⁵³Ca in the f7/2–p3/2–p1/2–f5/2 shell model with pairing and quadrupole forces, spin 1/2

⁵³Ca is modelled as 13 neutrons outside an inert ⁴⁰Ca core, in the finite basis of the orbits 0f7/2, 1p3/2, 1p1/2 and 0f5/2 at ε = 0, 2.1, 4 and 6.5 MeV. They interact only through pairing of time-reversed states, with G = 0.4 MeV (so that a J = 0 pair in one orbit gains (j + ½)G), and the force −0.12 MeV·(r₁r₂/b²)² P₂(cos θ₁₂) between distinct nucleons, for oscillator orbitals of length b. Bound E, the lowest of the 415 levels with spin I = 1/2.

Bounds are rounded outwards (lower ones down, upper ones up). Gaps come from the printed numbers, and each set of other percentages is rounded to sum to 100%, counting any unlisted rest.

Some diagonal elements of the interaction V, in MeV:
p3/2–p3/2, J = 0, 2: −1.29, 0.29
p3/2–p1/2, J = 1, 2: 0.49, 0.10
p3/2–f5/2, J = 1…4: −0.36, −0.01, 0.37, −0.10
p1/2–p1/2, J = 0: −0.40
p1/2–f5/2, J = 2, 3: −0.07, 0.34
f5/2–f5/2, J = 0, 2, 4: −1.76, −0.06, 0.28
Between J = 0 pairs in f7/2, p3/2, p1/2, f5/2, V ≈ [−2.18, −1.74, −0.80, −1.47; −1.74, −1.29, −1.25, −1.10; −0.80, −1.25, −0.40, −1.27; −1.47, −1.10, −1.27, −1.76].

Average over all determinants of (f7/2)⁸ (p3/2)⁴ (p1/2)¹. Pair counts times means of the unrounded V are 28·0.0255 for f7/2–f7/2, 32·0.1080 for f7/2–p3/2, 6·0.0287 for p3/2–p3/2 and 4·0.2430 for p3/2–p1/2, with a mean of 0 for the other 8 pairs. With Σε = 12.4, this centroid, taken without regard to spin, is 17.71.

H is the sum over 78 pairs of V + (ε₁ + ε₂)/12, whose lowest eigenvalues are at least −4.961 (J = 0), −0.927 (J = 2), −0.517 (J = 4) and −0.408 (J = 2). So E ≥ 78·(−4.961) ≥ −386.96. By Sasaki's bound one pair state holds at most (13 − 1)/2 = 6 pairs, so filling the multiplets gives E ≥ 6·(−4.961) + 30·(−0.927) + 42·(−0.517) ≥ −79.29.

Minimizing ⟨H⟩ over two-body density matrices that obey necessary conditions gives a lower bound. Coupled to good angular momentum, the matrix has 94 entries, with ⟨I²⟩ = 3/4. D, Q and G require ⟨O†O⟩ ≥ 0 for O = aa, a†a† and a†a, and T1 and T2 require ⟨O†O + OO†⟩ ≥ 0 for a†a†a† and a†a†a, in blocks labelled by the rank of O. Where a row's optimum clearly violates a block not yet imposed, one is named.
conditions | blocks, largest size | E ≥ | gap | violated eigenvalue | time
D | 7, 8 | −215.32 | 4314% | G(1): −12 | 30 ms
DQ | 14, 8 | −39.23 | 1041% | G(1): −2.6 | 60 ms
DG | 15, 13 | 13.42 | 62% | Q(2): −0.17 | 0.1 s
DQG | 22, 13 | 14.10 | 49% | T2(3/2): −0.074 | 0.1 s
+T1 | 31, 28 | 14.23 | 47% | T2(1/2): −0.027 | 0.3 s
+T2 | 41, 89 | 14.63 | 39% | – | 3 s
From above, diagonalization (7,531 states, 0.8 s) gives 16.75. So 14.63 ≤ E ≤ 16.75 MeV, with the lower bound from the +T2 row, whose own certificate isn't printed. Gaps to that upper bound are shares of 5.38 MeV, the depth of V's lowest eigenvalue.

In the trial state, the DQG certificate's squares make up its gap of 2.65 MeV (G 86%, Q 13%, D 1%). Of its 8 G blocks, these matter most. Listed, from unrounded values, are the lowest eigenvalue at the DQ optimum, the MeV lost if the block is dropped, its squares' value in the trial state, and the main transitions in its leading square.
block | eigenvalue | loss | value | transitions
(1) | −2.60 | 2.3 | 0.71 | 28% f5/2→p3/2, 25% f7/2→f7/2, 11% p1/2→p1/2
(3) | −1.89 | 1.2 | 0.58 | 34% f7/2→f7/2, 22% p3/2→f7/2, 15% p3/2→p3/2
(2) | −2.21 | 0.52 | 0.78 | 34% p3/2→f7/2, 25% f5/2→f7/2, 12% f5/2→p3/2
(4) | −1.49 | 0.34 | 0.18 | 38% p1/2→f7/2, 32% f5/2→p3/2, 16% f5/2→f7/2
(5) | −1.14 | 0.025 | 0.01 | 40% p3/2→f7/2, 33% f7/2→f7/2, 20% f5/2→f5/2

The orbits' occupations (uncertified), and the number of pairs in the fullest J = 0 state:
optimum | f7/2 | p3/2 | p1/2 | f5/2 | pairs
DQ | 6.28 | 2.49 | 0.96 | 3.27 | 14.32
DQG | 7.52 | 3.02 | 1.21 | 1.24 | 1.90
+T1 | 7.55 | 3.05 | 1.22 | 1.19 | 1.92
+T2 | 7.68 | 3.19 | 1.17 | 0.96 | 1.75
diagonalization | 7.87 | 3.72 | 1.00 | 0.41 | 1.23

The lowest level of each of these spins, with the same H, has these two lower bounds and upper bound:
I | DQG | +T2 | E ≤
1/2 | 14.10 | 14.63 | 16.75
3/2 | 14.26 | 14.90 | 17.24
5/2 | 14.57 | 15.42 | 17.36
7/2 | 15.04 | 16.18 | 19.48
9/2 | 15.69 | 17.18 | 20.75
11/2 | 16.55 | 18.43 | 22.25
13/2 | 17.64 | 19.92 | 23.60
These figures can't order I = 3/2, 5/2 or 7/2 against I = 1/2. Above the I = 1/2 level, I = 9/2 lies at 0.43 to 6.12, I = 11/2 lies at 1.68 to 7.62 and I = 13/2 lies at 3.17 to 8.97 MeV.